Weighted Anderson clusters for a spin-½ Heisenberg strip with three sites, one triangle and two squares per cell

Each cell n ∈ ℤ has spins aₙ, bₙ and cₙ of length ½ (ħ = 1), and

H = Σₙ [−aₙ·bₙ − aₙ·cₙ − aₙ·bₙ₊₁ − bₙ·aₙ₊₁ + bₙ·cₙ₊₁ − cₙ·aₙ₊₂].

Bound the ground-state energy per cell, e, by sharing each coupling among its copies in a finite cluster, equally and then optimally.

Gaps come from the printed, rounded bounds.

If the translates of K add up to H, then e is at least K's lowest level. All bounds are verified and rounded outwards. On the consecutive sites c₁, a₂, b₂, c₂, a₃, b₃, c₃ (written c₁…c₃), equal shares give

K = −(1/2) (a₂·b₂ + a₃·b₃ + a₂·c₂ + a₃·c₃) − a₂·b₃ − b₂·a₃ + b₂·c₃ − c₁·a₃.

The sectors of K begin at −1.260 for total spin ½ (14 multiplets), −1.430 for 3/2 (14), −1.576 for 5/2 (6) and −1 for 7/2 (1). So e ≥ −1.576.

The lowest multiplet has ⟨a₂·b₂⟩ = 0.15 and ⟨a₃·b₃⟩ = 0.25; ⟨a₂·c₂⟩ = 0.25 and ⟨a₃·c₃⟩ = −0.12. To first order, moving part of a negative coupling to a copy with a lower mean raises the level. Optimizing and rounding gives

K = −a₂·b₂ − a₃·c₃ − a₂·b₃ − b₂·a₃ + b₂·c₃ − c₁·a₃.

The sectors of K begin at −1.358 for total spin ½, −1.3891 for 3/2, −1.3891 for 5/2 and −1 for 7/2. So e ≥ −1.390. These shares leave c₂ out altogether. This cluster's −1.389 in the table below uses the shares before rounding.

Matrix-product states of bond dimension χ give e ≤ −1.034 (χ = 2), −1.079 (χ = 4), −1.161 (χ = 8), −1.206 (χ = 16), −1.215 (χ = 32) and −1.218 (χ = 48). For 11 of the 22 clusters tried, picked by their results, the table has the lower bound with equal shares, that level's total spin, and the bound with optimized shares. A gap is the distance to −1.218 as a fraction of |e| ≈ 1.218.

cluster | spins | states | equal shares | total spin | gap | optimized | gap | time
c₁…c₃ | 7 | 128 | −1.576 | 5/2 | 29% | −1.389 | 14% | 0.05 s
b₁…c₃ | 8 | 256 | −1.435 | 2 | 18% | −1.388 | 14% | 0.1 s
a₁…c₃ | 9 | 512 | −1.465 | 5/2 | 20% | −1.315 | 8.0% | 0.3 s
a₁…a₄ | 10 | 1024 | −1.438 | 3 | 18% | −1.289 | 5.8% | 0.6 s
b₁…b₄ | 10 | 1024 | −1.475 | 3 | 21% | −1.341 | 10% | 0.3 s
c₁…c₄ | 10 | 1024 | −1.464 | 3 | 20% | −1.311 | 7.6% | 0.5 s
a₁…b₄ | 11 | 2048 | −1.461 | 7/2 | 20% | −1.287 | 5.7% | 1 s
b₁…c₄ | 11 | 2048 | −1.344 | 5/2 | 10% | −1.303 | 7.0% | 0.7 s
a₁…c₄ | 12 | 4096 | −1.358 | 3 | 11% | −1.280 | 5.1% | 2 s
a₁…a₅ | 13 | 8192 | −1.357 | 7/2 | 11% | −1.271 | 4.4% | 10 s
a₁…b₅ | 14 | 16384 | −1.371 | 4 | 13% | −1.268 (unconverged) | 4.1% | 17 s

So −1.268 ≤ e ≤ −1.218. The lower bound comes from the row a₁…b₅, by a separate certificate that is not printed. Optimized, a₁…c₃ already beats the −1.344 of eleven spins with equal shares. On a₁…b₄ optimizing gains 0.174. With the rest kept equal, reweighting aₙ·bₙ, aₙ·cₙ, aₙ·bₙ₊₁, bₙ·aₙ₊₁ and cₙ·aₙ₊₂ alone recovers 99.7% of the unrounded gain; bₙ·cₙ₊₁ alone, under 0.1%.

On a₁…a₅, the rounded shares below, listed from left to right, prove e ≥ −1.271. At the optimum, some state of the lowest level gives all copies of a term one mean. The means are uncertified.

term | copies' means at equal shares | new shares | common mean at the optimum | trial state
aₙ·bₙ | 0.15, 0.19, 0.18, 0.23 | −0.39, −0.39, −0.19, −0.03 | 0.205 | 0.208
aₙ·cₙ | 0.22, 0.01, 0.04, −0.02 | 0, −0.22, −0.57, −0.21 | 0.019 | 0.036
aₙ·bₙ₊₁ | 0.21, 0.21, 0.24 | −0.53, −0.4, −0.07 | 0.220 | 0.212
bₙ·aₙ₊₁ | 0.05, 0.09, 0.08, 0.23 | −0.18, −0.55, −0.25, −0.02 | 0.069 | 0.085
bₙ·cₙ₊₁ | −0.61, −0.49, −0.60 | 0.27, 0.52, 0.21 | −0.530 | −0.463
cₙ·aₙ₊₂ | 0.24, 0.19, 0.19 | 0, −0.48, −0.52 | 0.227 | 0.216

Periodic rings have the uncertified energies per cell −1.0000 for 3 cells (above [−1.268, −1.218]), −1.0000 for 4 (above) and −1.1183 for 5 (above).

With coupling J on aₙ·bₙ, aₙ·cₙ, aₙ·bₙ₊₁, bₙ·aₙ₊₁ and cₙ·aₙ₊₂, the cluster c₁…c₃ has these rounded best shares. The upper bounds use χ ≤ 16.

J | equal-share bound | shares of aₙ·bₙ | aₙ·cₙ | e ≥ | e ≤
−0.25 | −0.945 | −0.25, 0 | 0, −0.25 | −0.886 | −0.788
−0.5 | −1.148 | −0.5, 0 | 0, −0.5 | −1.039 | −0.893
−1.5 | −2.025 | −1, −0.5 | 0, −1.5 | −1.780 | −1.642
−2 | −2.489 | −1, −1 | 0, −2 | −2.25 | −2.249999